Cutting a 15-site piece of the square lattice into fragments: lower bounds in the attractive Hubbard model

The sites, with one orbital each, lie on a square grid:

 1   2   3   4
 5   6   7   8   9  10
                11  12  13
                    14  15

The 19 nearest-neighbour bonds are 1–2–3–4, 5–6–7–8–9–10, 11–12–13, 14–15, 1–5, 2–6, 3–7, 4–8, 9–11, 10–12, 12–14 and 13–15. The Hamiltonian is H = −t Σ hᵢⱼ + U Σ nᵢ↑nᵢ↓, where hᵢⱼ = Σσ (c†ᵢσ cⱼσ + h.c.) hops along a bond. Here t = 1 and U = −6, so energies are in units of t.

We bound E₀, the lowest energy of this finite lattice model with 15 electrons, using interacting pieces of at most six sites.

Bounds are rounded outwards (lower ones down, upper ones up, after a tiny safety margin that can shift even round values). Gaps and percentages come from the printed numbers.

From above, the best determinant found gives −48.731 and a matrix-product state of bond dimension 200 gives E₀ ≤ −50.479, with a hopping energy of −13.1. For a lower bound, put xᵢ = nᵢ − 1 and qᵢ = xᵢ²/2. Since Σxᵢ = 0, the on-site terms equal −6Σqᵢ. If H is cut into pieces, E₀ is at least the sum of their lowest eigenvalues, each taken over all electron numbers N and spins S (Anderson's bound).

Start with the bonds. Each term is shared equally among those of the 19 pieces that contain it. Like pieces share a row.

piece | how many | N, S | energy ≥
−h₁₂ − 3q₁ − 2q₂ | 6 | 2, 0 | −3.6085
−h₁₅ − 3(q₁ + q₅) | 3 | 2, 0 | −4.0001
−h₂₃ − 2(q₂ + q₃) | 6 | 2, 0 | −3.2361
−h₁₀,₁₂ − 3q₁₀ − (3/2)q₁₂ | 4 | 2, 0 | −3.4197

So E₀ ≥ −6×3.6085 − 3×4.0001 − 6×3.2361 − 4×3.4197 = −66.7467. The pieces' ground states disagree: ⟨q₁₃⟩ is 0.373 in {12, 13} but 0.400 in {13, 15} (the symmetry-averaged trial state has 0.444). Moving a little of a term to the piece where it contributes the higher energy raises the sum.

The next table tunes the shares, then adds a free-electron piece that spans the whole graph (its minimum is −Σ|one-electron levels|), and then lets overlapping pieces trade terms Sᵢ·Sⱼ, xᵢxⱼ and longer hops that cancel in the sum. A piece that lies inside a larger one is dropped. A linking piece is a bond that those rings miss, with its neighbours if that makes at most six.

pieces | how many | sites in each | equal | tuned | free piece | trades | gap/hopping energy | seconds
bonds | 19 | 2 | −66.75 | −66.67 | −60.51 | −60.51 | 77% | 1.5
stars (a site and its neighbours) | 15 | 3–5 | −57.11 | −54.72 | −54.72 | −54.60 | 31% | 3.0
connected triples | 32 | 3 | −59.00 | −57.25 | −56.88 | −56.87 | 49% | 5.1
squares with linking pieces | 6 | 4–6 | −55.36 | −54.49 | −54.49 | −54.40 | 30% | 6.3
connected sets of four | 46 | 4 | −58.11 | −53.95 | −53.95 | −53.58 | 24% | 32
fused squares (joined in pairs where they share a bond) with linking pieces | 5 | 4–6 | −54.36 | −53.20 | −53.20 | −53.10 | 20% | 14
bonds with all their neighbours | 9 | 5–6 | −54.53 | −52.66 | −52.66 | −52.59 | 16% | 43

For the bonds with all their neighbours, the three steps remove 46%, 0% and 2% of the equal shares' gap. The connected sets of four end above the squares with linking pieces, although the latter have up to six sites.

Here is a whole certificate on the bonds with all their neighbours, with the shares from the column “tuned” rounded. Four pieces are left with no terms. A piece's slack is its mean in the trial state less its bound.

piece | copies | N, S | energy ≥ | slack
−(h₁₂ + h₁₅ + h₅₆) − 0.5h₂₃ − 0.9h₂₆ − 0.6h₆₇ − 6(q₁ + q₅) − 5.4q₂ + 0.3q₃ − 6.3q₆ + 0.1q₇ | 1 | 6, 0 | −13.772 | 0.403
−0.5h₂₃ − 0.1h₂₆ − 0.7(h₃₄ + h₃₇) − 0.3(h₄₈ + h₇₈) − 0.2h₆₇ − 0.6q₂ − 5.8q₃ − 3.2q₄ + 0.2q₆ − 2.8q₇ − 0.5q₈ | 1 | 5, 1/2 or 7, 1/2 | −7.473 | 0.420
−0.3(h₃₄ + h₃₇) − 0.7(h₄₈ + h₇₈) − 0.2h₆₇ − 0.5h₈₉ − 0.5q₃ − 2.8q₄ + 0.1q₆ − 3.3q₇ − 5.5q₈ − 0.3q₉ | 1 | 6, 0 | −7.258 | 0.531
−0.5h₈₉ − (h₉,₁₀ + h₉,₁₁) − 0.6(h₁₀,₁₂ + h₁₁,₁₂) − 5.7q₉ − 5.9(q₁₀ + q₁₁) − 0.6q₁₂ | 1 | 4, 0 or 6, 0 | −10.596 | 0.602
−0.4(h₁₀,₁₂ + h₁₁,₁₂) − (h₁₂,₁₃ + h₁₂,₁₄ + h₁₃,₁₅ + h₁₄,₁₅) − 0.1(q₁₀ + q₁₁) − 5.4q₁₂ − 6(q₁₃ + q₁₄ + q₁₅) | 1 | tie, 4 to 8 electrons | −13.659 | 0.322

So E₀ ≥ −13.772 − 7.473 − 7.258 − 10.596 − 13.659 = −52.758. The slacks add up to 2.278, which is this certificate's gap up to rounding, and 26% of that lies in the piece on {8, 9, 10, 11, 12}. The best entry in the table of all the cuts gives −52.59 ≤ E₀ ≤ −50.479.